A donor with 37 nuclei, in a field

An electron spin 1/2 has H = 700 Sᶻ + Σ A S·I (model values, MHz) with 1 × ⁷⁵As (I = 3/2, A = 60), 12 × ²⁹Si (I = 1/2, A = 10), 12 × ²⁹Si (I = 1/2, A = 4) and 12 × ²⁹Si (I = 1/2, A = 1). Bound the lowest energy E at M = Sᶻ + Σ Iᶻ = −12, 0 and 14.

Bounds are rounded outwards (lower ones down, upper ones up), and the pieces' minima and the coefficients in Hψ/ψ are rounded down. Gains and percentages come from the printed bounds.

A star of bonds has no sign problem, so by Perron–Frobenius each group's total spin K is maximal in the lowest state, K = (3/2, 6, 6, 6). Give each a piece A S·K + βSᶻ − μm, with m = Sᶻ + Kᶻ. These sum to H − μM if Σβ = 700 + 3μ, and then E ≥ μM + the sum of their minima. Their lower Breit–Rabi levels are −A/4 − μm − ½√(A²(K+½)² + 2Aβm + β²), or AK/2 ± β/2 − μm in the stretched states m = ±(K+½). With μ = 0, β = (502, 132, 53, 13) gives E ≥ −300.764 − 97.591 − 39.135 − 9.661 = −447.151 at every M.

Barta's bound is E ≥ min Hψ/ψ for any ψ > 0, with the off-diagonal elements made negative. View a group as 2K qubits with n up, and take ψ = Π zⁿ. To the diagonal energy, flip-flops add −Σ|A|z(2K − n)/2 with the electron up, and −Σ|A|n/(2z) with it down.

M = −12. The basis state Sᶻ = −1/2, Kᶻ = (3/2, −1, −6, −6) gives E ≤ −(700 + 60×3/2 − 10×1 − 4×6 − 1×6)/2 = −375. With μ = −5 the minima are:
  A = 60, β = 373, at m = 1: −15 + 5 − ½√(120² + 44760 + 373²) ≥ −232.649
  A = 10, β = 275, at m = −1/2: −2.5 − 2.5 − ½√(65² − 2750 + 275²) ≥ −143.835
  A = 4, β = 35, at m = −13/2 (stretched): 12 − 17.5 − 32.5 ≥ −38.000
  A = 1, β = 2, at m = −13/2 (stretched): 3 − 1 − 32.5 ≥ −30.500
So E ≥ −232.649 − 143.835 − 38.000 − 30.500 + 60 = −384.984. With z = (5.09, 3.25, 0.441, 0.0828), Hψ/ψ is at least:
  electron up, Σn = 7: −404.181 + 182.7n₁ + 21.25n₂ + 2.882n₃ + 0.541n₄, least at (0, 0, 0, 7): −400.394
  electron down, Σn = 8: −260 − 35.894n₁ − 6.539n₂ − 6.536n₃ − 6.539n₄, least at (3, 5, 0, 0): −400.377
So E ≥ −400.394 by Barta. Diagonalizing 230 states certifies [−380.3335, −380.3334], with ⟨Kᶻ⟩ ≈ (1.48, −1.00, −5.99, −6.00).

M = 0. The basis state Sᶻ = −1/2, Kᶻ = (3/2, 6, −1, −6) gives E ≤ −(700 + 60×3/2 + 10×6 − 4×1 − 1×6)/2 = −420. With μ = −2 the minima are:
  A = 60, β = 447, at m = 1: −15 + 2 − ½√(120² + 53640 + 447²) ≥ −271.771
  A = 10, β = 114, at m = 11/2: −2.5 + 11 − ½√(65² + 12540 + 114²) ≥ −77.757
  A = 4, β = 127, at m = −1/2: −1 − 1 − ½√(26² − 508 + 127²) ≥ −65.830
  A = 1, β = 6, at m = −13/2 (stretched): 3 − 3 − 13 ≥ −13.000
So E ≥ −271.771 − 77.757 − 65.830 − 13.000 = −428.358. With z = (4.6, 4.6, 4.6, 1), Hψ/ψ is at least:
  electron up, Σn = 19: −546.4 + 168n₁ + 28n₂ + 11.2n₃ + n₄, least at (0, 0, 7, 12): −456
  electron down, Σn = 20: −260 − 36.522n₁ − 6.087n₂ − 2.435n₃ − n₄, least at (3, 12, 5, 0): −454.785
So E ≥ −456 by Barta. Diagonalizing 1004 states certifies [−423.9268, −423.9267], with ⟨Kᶻ⟩ ≈ (1.49, 5.99, −0.99, −6.00).

M = 14. The basis state Sᶻ = −1/2, Kᶻ = (3/2, 6, 6, 1) gives E ≤ −(700 + 60×3/2 + 10×6 + 4×6 + 1×1)/2 = −437.5. With μ = −0.5 the minima are:
  A = 60, β = 486.5, at m = 1: −15 + 0.5 − ½√(120² + 58380 + 486.5²) ≥ −292.647
  A = 10, β = 127, at m = 11/2: −2.5 + 2.75 − ½√(65² + 13970 + 127²) ≥ −92.384
  A = 4, β = 51, at m = 11/2: −1 + 2.75 − ½√(26² + 2244 + 51²) ≥ −35.402
  A = 1, β = 34, at m = −1/2: −0.25 − 0.25 − ½√(6.5² − 34 + 34²) ≥ −17.561
So E ≥ −292.647 − 92.384 − 35.402 − 17.561 − 7 = −444.994. With z = (6.48, 13.9, 36.3, 148), Hψ/ψ is at least:
  electron up, Σn = 33: −2916.4 + 224.4n₁ + 74.5n₂ + 74.6n₃ + 74.5n₄, least at (0, 12, 9, 12): −457
  electron down, Σn = 34: −260 − 34.63n₁ − 5.36n₂ − 2.056n₃ − 0.504n₄, least at (3, 12, 12, 7): −456.41
So E ≥ −457 by Barta. Diagonalizing 126 states certifies [−441.0951, −441.0950], with ⟨Kᶻ⟩ ≈ (1.50, 6.00, 6.00, 1.00).

Each bound's distance from the upper end of E's enclosure, relative to that end's gain below the basis state. The last two bounds optimize a log ψ that is quadratic in the n's:
M | gain | pieces | Barta | quadratic, lower | quadratic, upper
−12 | 5.3334 | 87% | 376% | −381.74 (26%) | −380.3277 (0.11%)
0 | 3.9267 | 113% | 817% | −425.09 (30%) | −423.9257 (0.025%)
14 | 3.595 | 108% | 442% | −441.32 (6.3%) | −441.0949 (<0.01%)